Second-order perturbation theory made rigorous: a lower bound on the ⁴P energy of Rb³²⁺

In Rb³²⁺, N = 5 electrons move around a fixed nucleus of charge Z = 37. In atomic units their nonrelativistic Hamiltonian is H = Σ h_i + Σ 1/r_ij, with h = −½∇² − Z/r and the second sum over the 10 pairs. We bound E, the lowest energy with total spin S = 3/2, orbital angular momentum L = 1 and even parity, in the continuum and not just in a basis set. H conserves those and the z components of S and L, so we fix them all. States and levels of H always mean those of this sector. Working is shown rounded, but the final bounds have been verified in interval arithmetic from the exact integrals. Bounds on E are rounded outwards, and the windows between them come from the printed numbers. Some other working uses unrounded values, so its last digits may not match, and a number printed as zero may only be small.

Shells and pairs
The levels of h are −Z²/2n², which is −684.5 for the K shell (1s) and −171.125 for the L shell (2s and 2p). Call everything orthogonal to them external, or X. There h ≥ −Z²/18 = −76.1. The lowest occupation of the shells is K²L³, with a one-electron energy of −(11/8)Z² = −1882.375. Its only ⁴P term comes from the configuration 1s² 2s 2p². Call it Φ. Here are the hydrogenic pair states ψ, with the mean number of pairs that Φ has in each. The last column is the squared norm of the part of ψ/r₁₂ in which both electrons are external.
pair | number | ⟨r₁₂⟩ | ⟨1/r₁₂⟩ | both external
1s² ¹S | 1 | 0.05912 | 23.12 | 262
1s2s ¹S | 1/2 | 0.1668 | 8.578 | 49.8
1s2s ³S | 3/2 | 0.1692 | 6.953 | 1.35
1s2p ¹P° | 1 | 0.1381 | 9.615 | 25.9
1s2p ³P° | 3 | 0.1454 | 8.352 | 6.00
2s² ¹S | 0 | 0.2288 | 5.564 | –
2s2p ¹P° | 0 | 0.1818 | 7.082 | –
2s2p ³P° | 2 | 0.2407 | 4.914 | 2.18
2p² ¹S | 0 | 0.1846 | 8.021 | –
2p² ³P | 1 | 0.1951 | 6.070 | 4.94
2p² ¹D | 0 | 0.1909 | 6.851 | –
The pairs 2s² ¹S and 2p² ¹S have the same symmetry. The element between them is 0.05102 for r₁₂.

The upper bound
Summed over the pairs, the repulsion is 23.12 + (1/2)·8.578 + (3/2)·6.953 + 9.615 + 3·8.352 + 2·4.914 + 6.070 = 88.4, so the hydrogenic state has the energy −1794.0. With Z − q in place of Z in its orbitals, it has −(11/8)(Z² − q²) + 2.390(Z − q). That is least at q = 0.869, and gives E ≤ −1795.0. Hydrogenic orbitals with the separate charges 36.7 for 1s, 35.7 for 2s and 34.7 for 2p, made orthogonal in order of n, give E ≤ −1795.7.

Floors under the other states
Bazley's inequality says that 1/r₁₂ ≥ Π(Π r₁₂ Π)⁻¹Π for any projector Π on pair states. For each pair we may choose Π according to where the other electrons are, since that commutes with everything that acts on the pair. Take Π to project on the KK, KL or LL pair states, whichever makes the number of K electrons 2. The resulting Hamiltonian conserves the occupation of the shells. With two K electrons, each pair within the K and L shells keeps a repulsion of 1/⟨r₁₂⟩. The exception is 2s² ¹S with 2p² ¹S, whose 2 × 2 matrix has to be inverted. That gives them 4.658 and 5.771, with −1.287 between them. All other pairs keep nothing.

In K²L²X, the K and L electrons must have spin 1. Of such terms, 1s² 2s 2p ³P° keeps the least repulsion, 16.91 + (1/2)·5.996 + (3/2)·5.909 + (1/2)·7.243 + (3/2)·6.876 + 4.154 = 46.9. In the same way, each other occupation that occurs in the sector has a floor under its energy.
occupation | one-electron energy ≥ | lowest term | repulsion kept | floor
K²L²X | −1787.3 | 1s² 2s 2p ³P° | 46.9 | −1740.4
K²LX² | −1692.2 | 1s² 2s ²S | 28.8 | −1663.5
KL⁴ | −1369.0 | – | 0 | −1369.0
KL³X | −1273.9 | – | 0 | −1273.9
KL²X² | −1178.9 | – | 0 | −1178.9
L⁵ | −855.6 | – | 0 | −855.6
L⁴X | −760.6 | – | 0 | −760.6
L³X² | −665.5 | – | 0 | −665.5
Of the remaining occupations that symmetry doesn't rule out, K²X³ has the lowest floor, −1580.3.
Φ itself keeps a repulsion of 70.1, for an energy of −1812.3. So far, then, E ≥ −1812.3.

Treating Φ exactly
We needn't give up any repulsion in Φ. Let μ = ⟨Φ|H|Φ⟩ = −1794.0, and let R = (H − μ)Φ be the residual. Divide the states orthogonal to Φ into parts, such that H is at least the operator that equals μ + g_c on part c, and let w_c be the squared norm of R in that part. For a state aΦ + Σ χ_c, completing the square in each χ_c gives
⟨H − μ + x⟩ ≥ x|a|² + Σ [2 Re(a⟨χ_c|R⟩) + (x + g_c)|χ_c|²] ≥ [x − Σ w_c/(x + g_c)]|a|².
So E ≥ μ − x whenever every x + g_c is positive and x ≥ Σ w_c/(x + g_c). This is the Feshbach–Schur, or Löwdin, bound. Each gap g_c is a floor less μ.

Since Φ is an eigenstate of Σ h_i, R is just the part of (Σ 1/r_ij)Φ that is orthogonal to Φ. Its weight in KL²X² is (1/2)·49.8 + (3/2)·1.35 + 25.9 + 3·6.00 = 70.8. Its weight in K²L²X can be estimated from the spherical mean Y(r) of the potential that an outer electron feels from the others. The external part of Y times its orbital has a squared norm of ⟨Y²⟩ less the part within K and L, which is 941.1 − 810.3 = 131 for 2s and 1062 − 941.6 = 121 for 2p. That adds up to 372 over the outer electrons, and with exchange and the other moves it is 293. Its whole squared norm is the variance σ² = 771, and the lowest gap is g = 53.5. Temple's inequality would give x = σ²/g = 14.4. Our inequality with a single part needs x(x + 53.5) = 771, or x = 11.8. But not all of R lies at the lowest floor. With one part for each occupation, x = 5.6:
part | weight w | gap g | w/(x + g)
K²L²X | 293 | 53.5 | 5.0
K²LX² | 9.30 | 130.5 | 0.1
KL⁴ | 18.4 | 425.0 | 0.0
KL³X | 107 | 520.0 | 0.2
KL²X² | 70.8 | 615.1 | 0.1
L⁵ | 0.399 | 938.3 | 0.0
L⁴X | 10.3 | 1033 | 0.0
L³X² | 262 | 1128 | 0.2

Step 1
We can divide a part further by the hydrogenic shell n of its external electrons, counting the continuum as n = ∞. Beyond shell n, each has h ≥ −Z²/2(n + 1)². At each step we try separating the next shell wherever we can, as far as n = 4 for one external electron and n = 3 for two.

Fixing the angular momentum l of a lone external electron fixes the parity of the others and limits their L, which can rule out their lowest term. In each part of K²L²X that isn't yet divided by l, we try separating the l with the most weight among those that would raise the floor.

The Hamiltonian H′ behind the floors discards D = H − H′ ≥ 0, whose mean in Φ is Δ = 88.4 − 70.1 = 18.3. With P = |Φ⟩⟨Φ|, our bound amounts to dropping (1 − P)D(1 − P). If we drop (1 − τP)D(1 − τP) instead, R is multiplied by τ, and Φ loses (1 − τ)²Δ. Writing s = Σ w_c/(x + g_c), the condition becomes x ≥ (1 − τ)²Δ + τ²s, which at the best τ is x ≥ sΔ/(s + Δ).

Of the seven divisions that we try, we list the best two.
try | x falls by
separate n = 3 in K²L²X | 1.2
separate l = 0 in K²L²X | 0.1
use the discarded repulsion | 1.3
So we use the discarded repulsion. Then x = 4.4, with s = 5.7.

Step 2
Of the seven divisions that we try, we list the best three.
try | x falls by
separate n = 3 in K²L²X | 0.8
separate l = 0 in K²L²X | 0.0
separate n = 3 in K²LX² | 0.0
So we separate n = 3 in K²L²X. Then x = 3.6, with:
part | weight w | gap g | w/(x + g)
K²L²X with n = 3 for X | 86.5 | 53.5 | 1.5
K²L²X with n ≥ 4 for X | 206 | 86.8 | 2.3

Step 3
The floors don't need any repulsion in Φ. So where Π would put a pair's electron back in the L shell to make K²L³, we can instead project on pairs with that electron in shell n = 3. The largest eigenvalue of r₁₂ is under 13.62/Z with a K partner and 16.81/Z with an L partner, so that shell's floor in K²L²X rises by 37(2/13.62 + 2/16.81) = 9.8. But Φ then keeps only its KK repulsion, so Δ grows to 71.5.

Of the eight divisions that we try, we list the best three.
try | x falls by
separate l = 0 in K²L²X with n = 3 for X | 0.0
separate n = 4 in K²L²X | 0.2
separate l = 0 in K²L²X with n ≥ 4 for X | 0.0
let the n = 3 electron of K²L²X feel the repulsion | −0.4
We keep a try only if it lowers x by at least 0.2, before rounding. Here none does, so we stop.

The proof
Take x = 3.7. The lowest gap of any state is 53.5, so every x + g_c is positive, and Σ w_c/(x + g_c) = 86.515/57.221 + 206.44/90.496 + 9.2982/134.20 + 18.363/428.66 + 106.95/523.73 + 70.770/618.80 + 0.39893/942.04 + 10.298/1037.1 + 262.28/1132.2 = 4.47. With Δ = 18.33, that makes sΔ/(s + Δ) = 3.59 ≤ x. So E ≥ μ − 3.7, with μ ≥ −1794.0.

Result
−1797.7 ≤ E ≤ −1795.7. The window of 2.0 is 2.3% of the hydrogenic state's repulsion, where Bazley's inequality alone left 16.6.